Solvable potentials from below for a quadratic-plus-quartic potential on the line

(a) A particle on the line has H = −d²/dx² + V with V = 9x⁴ − x² (ħ²/2m = 1). E₀ < E₁ < … are its levels among odd states. Bound the first levels from below, each by its own solvable potential, and enclose the spacing E₁ − E₀.
(b) As in (a), with V = 9x⁴ − 4x².
(c) As in (a), with V = 9x⁴ − 9x².

Bounds are rounded outwards (lower ones down, upper ones up). Percentages and bounds on E₁ − E₀ come from the rounded numbers as printed.

(a) Writing ψ = xf(|x|) makes f a radial function in 3 dimensions, with ∇²f = f″ + 2f′/x and weight x². Below, x stands for |x|.

By the min–max principle, V ≥ V₀ + C everywhere puts each level at least C above the matching level of V₀. The best V₀ can differ for each n.

Level n = 0. The harmonic potential V₀ = 9x² has levels eₙ = 3(4n + 3). Since
  V − V₀ + 25/9 = 9x⁴ − 10x² + 25/9 = 9(x² − 5/9)² ≥ 0
min–max gives E₀ ≥ 9 − 25/9 = 56/9.

Level n = 1. The harmonic potential V₀ = 16x² has levels eₙ = 4(4n + 3). Since
  V − V₀ + 289/36 = 9x⁴ − 17x² + 289/36 = 9(x² − 17/18)² ≥ 0
min–max gives E₁ ≥ 28 − 289/36 = 719/36.

Level n = 2. The harmonic potential V₀ = 25x² has levels eₙ = 5(4n + 3). Since
  V − V₀ + 169/9 = 9x⁴ − 26x² + 169/9 = 9(x² − 13/9)² ≥ 0
min–max gives E₂ ≥ 55 − 169/9 = 326/9.

Upper bounds. The eigenvalues of H on any two-dimensional subspace, its Ritz values, lie above E₀ and E₁ in turn. Take φ = e^(−2x²) and the orthogonal χ = (x² − 3/8)φ. Matrix elements are taken as (g, Hh) = ∫(g′h′ + Vgh). Averaging over the normalized φ², ⟨xⁿ⁺²⟩/⟨xⁿ⟩ = (n + 3)/8, so ⟨x²⟩ = 3/8, ⟨x⁴⟩ = 15/64, ⟨x⁶⟩ = 105/512 and ⟨x⁸⟩ = 945/4096. Then
  (φ, Hφ) = ⟨9x⁴ + 15x²⟩ = 135/64 + 45/8 = 495/64
  (φ, Hχ) = ⟨9x⁶ + 93x⁴/8 − 109x²/8⟩ = 945/512 + 1395/512 − 327/64 = −69/128
  (χ, Hχ) = ⟨9x⁸ + 33x⁶/4 − 1663x⁴/64 + 775x²/64⟩ = 8505/4096 + 3465/2048 − 24945/4096 + 2325/512 = 4545/2048
  ‖χ‖² = ⟨x⁴ − 3x²/4 + 9/64⟩ = 15/64 − 9/32 + 9/64 = 3/32
The Ritz values solve (E − 495/64)(E − 1515/64) = 1587/512, so E₀ ≤ 1005/64 − √((255/32)² + 1587/512) < 7.6 and E₁ ≤ 1005/64 + √((255/32)² + 1587/512) < 23.9.

So 6.2 ≤ E₀ ≤ 7.6 and 19.9 ≤ E₁ ≤ 23.9, which gives 12.3 ≤ E₁ − E₀ ≤ 17.7. Numerically (not certified) the levels are 7.46, 23.47 and 43.16, so the lower bounds 6.2, 19.9 and 36.2 miss by 7.9%, 22% and 43% of the first spacing.

(b) Level n = 0. The harmonic potential V₀ = 25x²/4 has levels eₙ = (5/2)(4n + 3). Since
  V − V₀ + 3 = 9x⁴ − 41x²/4 + 3 = 9(x² − 41/72)² + 47/576 ≥ 0
min–max gives E₀ ≥ 15/2 − 3 = 9/2.

Level n = 1. The harmonic potential V₀ = 16x² has levels eₙ = 4(4n + 3). Since
  V − V₀ + 100/9 = 9x⁴ − 20x² + 100/9 = 9(x² − 10/9)² ≥ 0
min–max gives E₁ ≥ 28 − 100/9 = 152/9.

Level n = 2. With the same comparison to V₀ = 16x², min–max gives E₂ ≥ 44 − 100/9 = 296/9.

Upper bounds. Take φ = e^(−2x²) and the orthogonal χ = (x² − 3/8)φ. Averaging over the normalized φ², ⟨xⁿ⁺²⟩/⟨xⁿ⟩ = (n + 3)/8, so ⟨x²⟩ = 3/8, ⟨x⁴⟩ = 15/64, ⟨x⁶⟩ = 105/512 and ⟨x⁸⟩ = 945/4096. Then
  (φ, Hφ) = ⟨9x⁴ + 12x²⟩ = 135/64 + 9/2 = 423/64
  (φ, Hχ) = ⟨9x⁶ + 69x⁴/8 − 25x²/2⟩ = 945/512 + 1035/512 − 75/16 = −105/128
  (χ, Hχ) = ⟨9x⁸ + 21x⁶/4 − 1519x⁴/64 + 187x²/16⟩ = 8505/4096 + 2205/2048 − 22785/4096 + 561/128 = 4041/2048
  ‖χ‖² = ⟨x⁴ − 3x²/4 + 9/64⟩ = 15/64 − 9/32 + 9/64 = 3/32
The Ritz values solve (E − 423/64)(E − 1347/64) = 3675/512, so E₀ ≤ 885/64 − √((231/32)² + 3675/512) < 6.2 and E₁ ≤ 885/64 + √((231/32)² + 3675/512) < 21.6.

So 4.5 ≤ E₀ ≤ 6.2 and 16.8 ≤ E₁ ≤ 21.6, which gives 10.6 ≤ E₁ − E₀ ≤ 17.1. Numerically (not certified) the levels are 6.06, 21.14 and 40.05, so the lower bounds 4.5, 16.8 and 32.8 miss by 10%, 29% and 48% of the first spacing.

(c) Level n = 0. The harmonic potential V₀ = 4x² has levels eₙ = 2(4n + 3). Since
  V − V₀ + 169/36 = 9x⁴ − 13x² + 169/36 = 9(x² − 13/18)² ≥ 0
min–max gives E₀ ≥ 6 − 169/36 = 47/36.

Level n = 1. The harmonic potential V₀ = 9x² has levels eₙ = 3(4n + 3). Since
  V − V₀ + 9 = 9x⁴ − 18x² + 9 = 9(x² − 1)² ≥ 0
min–max gives E₁ ≥ 21 − 9 = 12.

Level n = 2. The harmonic potential V₀ = 16x² has levels eₙ = 4(4n + 3). Since
  V − V₀ + 139/8 = 9x⁴ − 25x² + 139/8 = 9(x² − 25/18)² + 1/72 ≥ 0
min–max gives E₂ ≥ 44 − 139/8 = 213/8.

Upper bounds. Take φ = e^(−7x²/4) and the orthogonal χ = (x² − 3/7)φ. Averaging over the normalized φ², ⟨xⁿ⁺²⟩/⟨xⁿ⟩ = (n + 3)/7, so ⟨x²⟩ = 3/7, ⟨x⁴⟩ = 15/49, ⟨x⁶⟩ = 15/49 and ⟨x⁸⟩ = 135/343. Then
  (φ, Hφ) = ⟨9x⁴ + 13x²/4⟩ = 135/49 + 39/28 = 813/196
  (φ, Hχ) = ⟨9x⁶ − 17x⁴/28 − 235x²/28⟩ = 135/49 − 255/1372 − 705/196 = −705/686
  (χ, Hχ) = ⟨9x⁸ − 125x⁶/28 − 1483x⁴/98 + 2077x²/196⟩ = 1215/343 − 1875/1372 − 22245/4802 + 6231/1372 = 10011/4802
  ‖χ‖² = ⟨x⁴ − 6x²/7 + 9/49⟩ = 15/49 − 18/49 + 9/49 = 6/49
The Ritz values solve (E − 813/196)(E − 3337/196) = 165675/19208, so E₀ ≤ 2075/196 − √((631/98)² + 165675/19208) < 3.6 and E₁ ≤ 2075/196 + √((631/98)² + 165675/19208) < 17.7.

So 1.3 ≤ E₀ ≤ 3.6 and 12.0 ≤ E₁ ≤ 17.7, which gives 8.4 ≤ E₁ − E₀ ≤ 16.4. Numerically (not certified) the levels are 3.36, 17.04 and 34.63, so the lower bounds 1.3, 12.0 and 26.6 miss by 15%, 37% and 59% of the first spacing.